Is there a bond in the 5dσ state of NeH¹⁰⁺?

An electron in ℝ³ has H = −½Δ − 10/r_A − 1/r_B in atomic units, with A and B fixed R apart. In ξ = (r_A+r_B)/R and η = (r_B−r_A)/R, the level that becomes 5d in the united atom, 5dσ, has axial angular momentum m = 0, 2 nodes in ξ and 2 nodes in η. With its energy E(R), does W = E + 10/R have a well, or dip under its limit at infinite R?

Bounds are rounded outwards (lower ones down, upper ones up), with distances after "good to" rounded up. The percentage and the limit on t come from the printed numbers, and are rounded down.

3sσ, 4pσ and 5dσ never cross, so at large R they end at −50/9 (n = 3 on A), −25/8 (n = 4 on A) and −2 (n = 5 on A), 5dσ with parabolic numbers n₁ = 2, n₂ = 2. There W ≈ −2 + 9/R + 3/R³ (uncertified), which repels at long range through the charges 1 and 9 of the fragments.

With E = −2p²/R², 2r_Ar_B(H−E) is the sum of X = −∂(ξ²−1)∂ + p²(ξ²−1) − 11Rξ on ξ > 1 and Y = −∂(1−η²)∂ + p²(1−η²) − 9Rη on |η| < 1. X's third eigenvalue α and Y's third β grow with p and cancel at the level, so 5dσ lies above a trial energy exactly when α + β > 0 there. On Laguerre and Legendre series, X and Y are diagonal plus a sum of squares. Dropping the squares beyond a cut gives exact floors under α and β, and zeroing the coefficients beyond it gives ceilings. At R = 31.2, cuts at N Laguerre and L Legendre terms give:
N | L | W ≥ | W ≤ | above −2?
4 | 14 | −3.222 | −1.311 | undecided
4 | 16 | −2.382 | −1.488 | undecided
4 | 18 | −1.889 | −1.609 | yes
4 | 20 | −1.812 | −1.675 | yes
4 | 23 | −1.724 | −1.707 | yes
4 | 26 | −1.713 | −1.711 | yes

By the virial theorem the product RE falls as R grows, with slope −⟨−½Δ⟩. So a floor under E at R keeps W ≥ −2 inwards as far as (RE + 10)/(−2). From R = 40:
E(40) ≥ −2.03, so RW ≥ 40×(−2.03) + 10 = −71.2, good to 35.6.
E(35.6) ≥ −2.03, so RW ≥ 35.6×(−2.03) + 10 = −62.268, good to 31.2.
E(31.2) ≥ −2.04, so RW ≥ 31.2×(−2.04) + 10 = −53.648, good to 26.9.
E(26.9) ≥ −2.04, so RW ≥ 26.9×(−2.04) + 10 = −44.876, good to 22.5.
E(22.5) ≥ −2.05, so RW ≥ 22.5×(−2.05) + 10 = −36.125, good to 18.1.
E(18.1) ≥ −2.06, so RW ≥ 18.1×(−2.06) + 10 = −27.286, good to 13.7.
E(13.7) ≥ −2.08, so RW ≥ 13.7×(−2.08) + 10 = −18.496, good to 9.3.
E(9.3) ≥ −2.11, so RW ≥ 9.3×(−2.11) + 10 = −9.623, good to 4.9.
E(4.9) ≥ −2.19, so RW ≥ 4.9×(−2.19) + 10 = −0.731, good to 0.4.
E(0.4) ≥ −2.46, so RW ≥ 0.4×(−2.46) + 10 = 9.016, which isn't negative.
These 10 steps (0.1 s) prove W ≥ −2 for all R ≤ 40. They exclude neither a well above −2 nor one beyond 40. The 9/R alone would allow steps of 9/2 ≈ 4.5; the first is 4.4, and the shortest but the last 4.3.

At R = 31.2, E ≤ −2.0319 lies at least 0.0319 under −2, which is at least 9.95% of the repulsion 10/31.2. Multiplying both charges by t and dividing R by t multiplies E by t² and the repulsion by t³, so 5dσ would dip under its limit for t < 0.0995.